Three lower bounds compared for a quadratic-plus-quartic potential in two dimensions

(a) A particle in two dimensions has H = −∇² + V with V = 2r⁴ + 9r² (ħ²/2m = 1). E₀ is its lowest energy with angular momentum ℓ = 3. Bound E₀ by a solvable potential, by a factorization and by Temple's inequality.
(b) As in (a), with V = 9r⁴ + 9r².

Bounds are rounded outwards (lower ones down, upper ones up), and energy variances are rounded up. Gaps, percentages and ratios of misses come from the rounded numbers as printed.

(a) Writing ψ = r³e^(3iθ)f(r) makes f a radial function in 8 dimensions, with ∇²f = f″ + 7f′/r and weight r⁷.

The harmonic potential V₀ = 121r²/9 has levels eₙ = (11/3)(4n + 8). Since
  V − V₀ + 200/81 = 2r⁴ − 40r²/9 + 200/81 = 2(r² − 10/9)² ≥ 0
min–max gives E₀ ≥ 88/3 − 200/81 = 2176/81.

For real W(r), integrating ‖f′ + Wf‖² by parts gives H = A†A + U, with A = d/dr + W and U = V + div W − W², where div W = W′ + 7W/r (it is enough to treat f that vanish near r = 0). As A†A ≥ 0, E₀ ≥ inf U, and a number lies under U if the difference can be written with no negative term. With W = br² + ar, U = (2 − b²)r⁴ − 2abr³ + (9 − a²)r² + 9br + 8a, and inf U is largest near a = 3.39 and b = 0.296. For W = 3r²/10 + 17r/5,
  div W = 27r/10 + 136/5 and W² = 9r⁴/100 + 51r³/25 + 289r²/25
  U = 191r⁴/100 − 51r³/25 − 64r²/25 + 27r/10 + 136/5
  U − 217/8 = (r − 9/8)²(191r²/100 + 544r/243 + 8/135) + 1829r³/97200 + r²/2304 ≥ 0
so E₀ ≥ 217/8 = 27.125.

Let E₁ be the next level in this sector. The harmonic potential V₀ = 16r² has levels eₙ = 4(4n + 8). Since
  V − V₀ + 49/8 = 2r⁴ − 7r² + 49/8 = 2(r² − 7/4)² ≥ 0
min–max gives E₁ ≥ 48 − 49/8 = 335/8. If E₁ ≥ ρ, then (H − E₀)(H − ρ) ≥ 0, so a state of mean energy η < ρ and variance σ² gives Temple's bounds η − σ²/(ρ − η) ≤ E₀ ≤ η.

For f = φ = e^(−15r²/8), (H − 30)f = (2r⁴ − 81r²/16)φ. Averaging over the normalized φ², ⟨rⁿ⁺²⟩/⟨rⁿ⟩ = 2(n + 8)/15, so ⟨r²⟩ = 16/15, ⟨r⁴⟩ = 64/45, ⟨r⁶⟩ = 512/225 and ⟨r⁸⟩ = 14336/3375. Then
  (f, (H − 30)f) = ⟨2r⁴ − 81r²/16⟩ = 128/45 − 27/5 = −23/9
  ‖(H − 30)f‖² = ⟨4r⁸ − 81r⁶/4 + 6561r⁴/256⟩ = 57344/3375 − 1152/25 + 729/20 = 99371/13500
so η = 30 − 23/9 = 247/9 and σ² = 99371/13500 − (23/9)² < 0.83. Thus E₀ ≥ 247/9 − 0.83/(335/8 − 247/9) > 27.386.

So 27.386 ≤ E₀ ≤ 27.445, a gap of 0.22% of the height above the bottom of the well. Numerically (uncertified) E₀ ≈ 27.4203. On the same scale the lower bounds 26.864, 27.125 and 27.386 miss it by 2.0%, 1.1% and 0.13%, and the upper by 0.090%. Here Temple's inequality comes 0.2953/0.0343 ≈ 8.6 times closer than the factorization.

(b) The harmonic potential V₀ = 25r² has levels eₙ = 5(4n + 8). Since
  V − V₀ + 64/9 = 9r⁴ − 16r² + 64/9 = 9(r² − 8/9)² ≥ 0
min–max gives E₀ ≥ 40 − 64/9 = 296/9.

With W = br² + ar, U = (9 − b²)r⁴ − 2abr³ + (9 − a²)r² + 9br + 8a, and inf U is largest near a = 4.21 and b = 0.851. For W = 7r²/8 + 17r/4,
  div W = 63r/8 + 34 and W² = 49r⁴/64 + 119r³/16 + 289r²/16
  U = 527r⁴/64 − 119r³/16 − 145r²/16 + 63r/8 + 34
  U − 537/16 = (r − 1)²(527r²/64 + 289r/32 + 1/64) + (3/4)(r − 3/4)² ≥ 0
so E₀ ≥ 537/16 > 33.56.

With the same comparison to V₀ = 25r², min–max gives E₁ ≥ 60 − 64/9 = 476/9.

For f = φ = e^(−5r²/2), (H − 40)f = (9r⁴ − 16r²)φ. Averaging over the normalized φ², ⟨rⁿ⁺²⟩/⟨rⁿ⟩ = (n + 8)/10, so ⟨r²⟩ = 4/5, ⟨r⁴⟩ = 4/5, ⟨r⁶⟩ = 24/25 and ⟨r⁸⟩ = 168/125. Then
  (f, (H − 40)f) = ⟨9r⁴ − 16r²⟩ = 36/5 − 64/5 = −28/5
  ‖(H − 40)f‖² = ⟨81r⁸ − 288r⁶ + 256r⁴⟩ = 13608/125 − 6912/25 + 1024/5 = 4648/125
so η = 40 − 28/5 = 172/5 and σ² = 4648/125 − (28/5)² = 728/125. Thus E₀ ≥ 172/5 − (728/125)/(476/9 − 172/5) = 6817/200 > 34.08.

So 34.08 ≤ E₀ ≤ 34.40, a gap of 0.93% of the height above the bottom of the well. Numerically (uncertified) E₀ ≈ 34.284. On the same scale the lower bounds 32.88, 33.56 and 34.08 miss it by 4.1%, 2.1% and 0.60%, and the upper by 0.34%. Here Temple's inequality comes 0.724/0.204 ≈ 3.5 times closer than the factorization.